Three proposed lower bounds for three attracting masses, 2, 7 and 7

In the 3D continuum (ħ = 1), three particles with masses 2, 7 and 7 have
H = p₁²/4 + p₂²/14 + p₃²/14 − 2/r₁₂ − 2/r₁₃ − 5/r₂₃.
E is the bottom of the spectrum at zero total momentum, with no exchange symmetry imposed.
Test these claims.
(a) Give the pairs 9/16, 9/16 and 7/8 of their own relative kinetic energy, which divides their ground states by those numbers: E ≥ −(28/9)/(9/16) − (28/9)/(9/16) − (175/4)/(7/8).
(b) The local energy of exp(−14r₁₂/9 − 14r₁₃/9 − 35r₂₃/4) is at least its value for a large triangle, where the 1/r terms vanish and no cosine exceeds 1: E ≥ (−28/9 − 28/9 − 175/4 − 392/81 − 70/9 − 70/9)/4.
(c) The local energy of exp(−28r₁₂/9 − 28r₁₃/9 − 35r₂₃/2) is −1799/36 − (392/81)·cos θ₁ − (70/9)·cos θ₂ − (70/9)·cos θ₃, with θᵢ the angle at i. A triangle's cosines sum to at most 3/2, at 60°, so E ≥ −1799/36 − (392/81 + 70/9 + 70/9)/2.

Final and intermediate bounds are rounded outwards (lower ones down, upper ones up) unless marked otherwise, with their coefficients rounded in the safe direction. Gaps come from the printed bounds.

1. A trial state. Any state's mean energy bounds E from above. Put r₁₂ = x + y, r₁₃ = x + z, r₂₃ = y + z, with volume r₁₂r₁₃r₂₃ dx dy dz. For the weight exp(−αx − βy − γz), let Π = αβγ. In units of 1/Π³, the overlap (the integral of 1) is 2(α + β + γ)(αβ + αγ + βγ) − 4Π, and the integral of 1/r₁₂ is 2α²β² + (α + β + γ)Π. By parts, ψ = e^(−F) has ⟨p²⟩ = ⟨∇²F⟩/2. Take ψ = exp(−r₁₂/2 − r₁₃/2 − 5r₂₃/2).
ψ² has (α, β, γ) = (2, 6, 6), Π = 72 and overlap 2·14·60 − 4·72 = 1392. 1/r₁₂ gives 2·12² + 1008 = 1296, 1/r₁₃ gives 2·12² + 1008 = 1296 and 1/r₂₃ gives 2·36² + 1008 = 3600.
Then p₁² gives (1/2)·1296 + (1/2)·1296 = 1296, p₂² gives (1/2)·1296 + (5/2)·3600 = 9648 and p₃² gives (1/2)·1296 + (5/2)·3600 = 9648. The kinetic energy is (1/4)·1296 + (1/14)·9648 + (1/14)·9648 = 11916/7 and the net attraction is 2·1296 + 2·1296 + 5·3600 = 23184.
Multiplying the exponents by λ gives ⟨H⟩ ≤ 1.2230λ² − 16.655λ. At λ ≈ 6.809, E ≤ −16.655²/(4·1.2230) ≤ −56.70.

2. A bound that holds. Each of these momenta is conjugate to its pair's separation, and is squared using p₁ + p₂ + p₃ = 0:
k₁₂ = 0.9p₁ − p₂/10, k₁₂² = 0.9p₁² + p₂²/10 − 0.09p₃²
k₁₃ = 0.9p₁ − p₃/10, k₁₃² = 0.9p₁² − 0.09p₂² + p₃²/10
k₂₃ = p₂/2 − p₃/2, k₂₃² = −p₁²/4 + p₂²/2 + p₃²/2
The kinetic energy is at least 0.158k₁₂² + 0.158k₁₃² + 0.139k₂₃², term by term:
p₁²: 0.9·0.158 + 0.9·0.158 − (1/4)·0.139 ≤ 1/4
p₂²: 0.1·0.158 − 0.09·0.158 + (1/2)·0.139 ≤ 1/14
p₃²: −0.09·0.158 + 0.1·0.158 + (1/2)·0.139 ≤ 1/14
As ak² − g/r ≥ −g²/(4a), E ≥ −(2·4/0.158 + 25/0.139)/4 ≥ −57.63.

3. The claims.
(a) comes to −61.07 (rounded down), and is sound. At zero total momentum the pairs' kinetic energies add up to the total with the weights (mᵢ + mⱼ)/16, which are 9/16, 9/16 and 7/8.
(b) comes to −17.60 (rounded down), and is false: the trial state lies at least 39.1 below it. Those exponents are half the cusp values, so −1/r₁₂ − 1/r₁₃ − 5/(2r₂₃) is left over and the local energy has no lower bound.
(c) comes to −60.16 (rounded up). That's true, as E ≥ −57.63, but the argument fails. With unequal weights the equilateral triangle isn't the worst: the cosine terms reach ((70/9)·(70/9)/(392/81) + (70/9)·(392/81)/(70/9) + (70/9)·(392/81)/(70/9))/2 ≈ 11.09, not 10.20.

Result: −57.63 ≤ E ≤ −56.70. Relative to the trial state's total binding, 56.70, the gaps are 1.6% (shared kinetic energy) and 7.7% (claim (a)).